Bound states of a network with eleven attractive vertices and one lead

The wires are AC, CF, DE, DG, DM, FI, GL, IJ, LN of length 1; AB, AN, BD, BE, GH, IK, KL, LM of length 2. A half-infinite lead starts at N. A continuous ψ has the energy ∫ψ′² + Σαψ(vertex)², with α = −3/2 at D, F, I and N; α = −1 at A; α = −1/2 at C, E, J, K, L and M; α = 0 at B, G and H. Count the levels λ = −κ² below the continuum, and bound them.

Bounds on λ and κ are rounded outwards (lower ones down, upper ones up), and for the supersolution κ coth κℓ is rounded down and κ/sinh κℓ up. Percentages and factors come from the printed bounds, and are rounded up.

For given vertex values, named after the vertices, the least energy is approached with ψ linear on the wires and nearly constant on the leads:

A² + 3B²/2 + 3C²/2 + 2D² + E² + F²/2 + 5G²/2 + H²/2 + I² + J²/2 + K²/2 + 5L²/2 + M² − AB − 2AC − AN − BD − BE − 2CF − 2DE − 2DG − 2DM − 2FI − GH − 2GL − 2IJ − IK − KL − LM − 2LN
= (1/2)(H − G)² + (1/2)(J − 2I)² + (3/2)(C − 2A/3 − 2F/3)² + (E − B/2 − D)² + (5/4)(B − 2A/5 − 4D/5)² − (1/6)(F + 4A + 6I)² + 2(G − D/2 − L/2)² + 5(I + 4A/5 − K/10)² + (9/20)(K + 8A/9 − 10L/9)² + (M − D − L/2)² − (13/10)(D + 4A/13 + 10L/13)² − (74/117)(A − 44L/37 + 117N/148)² + (423/148)(L − 236N/423)² − (1673/3384)N².

With four negative squares, there are exactly four negative levels.

Cutting every wire at its midpoint lowers all levels, and forcing ψ = 0 at a vertex's neighbours raises the lowest. Either way, each attractive vertex is left at the centre of a star, whose κ solves one equation.

vertex | cut star | pinned star
A | κ[tanh(κ/2) + 2 tanh(κ)] = 1, κ ≤ 0.67 | unbound: Σ1/ℓ = 2 ≥ 1
C | κ[2 tanh(κ/2)] = 1/2, κ ≤ 0.723 | unbound: Σ1/ℓ = 2 ≥ 1/2
D | κ[3 tanh(κ/2) + tanh(κ)] = 3/2, κ ≤ 0.818 | unbound: Σ1/ℓ = 7/2 ≥ 3/2
E, M | κ[tanh(κ/2) + tanh(κ)] = 1/2, κ ≤ 0.602 | unbound: Σ1/ℓ = 3/2 ≥ 1/2
F | κ[2 tanh(κ/2)] = 3/2, κ ≤ 1.307 | unbound: Σ1/ℓ = 2 ≥ 3/2
I | κ[2 tanh(κ/2) + tanh(κ)] = 3/2, κ ≤ 0.935 | unbound: Σ1/ℓ = 5/2 ≥ 3/2
J | κ[tanh(κ/2)] = 1/2, κ ≤ 1.044 | unbound: Σ1/ℓ = 1 ≥ 1/2
K | κ[2 tanh(κ)] = 1/2, κ ≤ 0.522 | unbound: Σ1/ℓ = 1 ≥ 1/2
L | κ[2 tanh(κ/2) + 2 tanh(κ)] = 1/2, κ ≤ 0.417 | unbound: Σ1/ℓ = 3 ≥ 1/2
N | κ[1 + tanh(κ/2) + tanh(κ)] = 3/2, κ ≤ 0.752 | unbound: Σ1/ℓ = 3/2 ≥ 3/2

So λ₁ ≥ −1.71. No pinned star binds, though the network does.

For given vertex values, the least energy plus κ²∫ψ² is a quadratic form. Its matrix Q has the diagonal α + κ×(leads) + Σκ coth κℓ and the off-diagonals −κ/sinh κℓ. At κ = 0.98, (κ coth κℓ, κ/sinh κℓ) is (1.301, 0.857) for ℓ = 1; (1.019, 0.282) for ℓ = 2. Rounded down and applied to (10, 2, 25, 1, 1, 50, 1, 1, 38, 41, 8, 2, 1, 3), Q gives

A: 2.339×10 − 0.282×(2 + 3) − 0.857×25 = 0.555
B: 3.057×2 − 0.282×(10 + 1 + 1) = 2.73
C: 2.102×25 − 0.857×(10 + 50) = 1.13
D: 3.422×1 − 0.282×2 − 0.857×(1 + 1 + 1) = 0.287
E: 1.820×1 − 0.282×2 − 0.857×1 = 0.399
F: 1.102×50 − 0.857×(25 + 38) = 1.109
G: 3.621×1 − 0.857×(1 + 2) − 0.282×1 = 0.768
H: 1.019×1 − 0.282×1 = 0.737
I: 2.121×38 − 0.857×(50 + 41) − 0.282×8 = 0.355
J: 0.801×41 − 0.857×38 = 0.275
K: 1.538×8 − 0.282×(38 + 2) = 1.024
L: 4.140×2 − 0.857×(1 + 3) − 0.282×(8 + 1) = 2.314
M: 1.820×1 − 0.857×1 − 0.282×2 = 0.399
N: 1.800×3 − 0.282×10 − 0.857×2 = 0.866

Such a positive vector with no negative row (a supersolution) makes Q positive semidefinite, so λ₁ ≥ −0.9604. In general Q has one negative pivot for each level below −κ². Take the pivots from A to N.

At κ = 0.967 they are 2.31, 2.99, 1.76, 3.36, 1.54, 0.669, 3.34, 0.984, 0.991, 0.048, 0.162, 3.36, 1.49, 0.380, and at 0.966 the negative one is K's −0.019, so −0.9351 ≤ λ₁ ≤ −0.9331.
At κ = 0.558 they are 1.49, 1.96, 1.06, 2.41, 0.758, −0.154, 2.32, 0.620, 7.18, 0.476, 0.855, 2.46, 0.342, 0.0032, and at 0.557 the negative ones are F's −0.16 and N's −0.0077, so −0.3114 ≤ λ₂ ≤ −0.3102.
At κ = 0.382 they are 1.24, 1.61, 0.745, 2.10, 0.404, −0.792, 1.70, 0.472, 2.28, 0.129, 0.303, 1.78, −3.32, 0.0022, and at 0.381 the negative ones are F's −0.80, M's −3.5 and N's −0.0074, so −0.14593 ≤ λ₃ ≤ −0.14516.
At κ = 0.227 they are 1.08, 1.39, 0.487, 1.87, 0.052, −6.62, 0.539, 0.101, −8.07, 0.639, 0.591, 0.438, −15.7, 0.0027, and at 0.226 the negative ones are F's −6.9, I's −9.6, M's −17 and N's −0.0014, so −0.05153 ≤ λ₄ ≤ −0.05107.

Against those upper bounds, κ² of the deepest cut stars overstates the binding energies by at most 84%, a factor of 3.6, a factor of 6.1 and a factor of 14, and the supersolution, with κ set just above the numerical ground state's, overstates the first by at most 3.0%.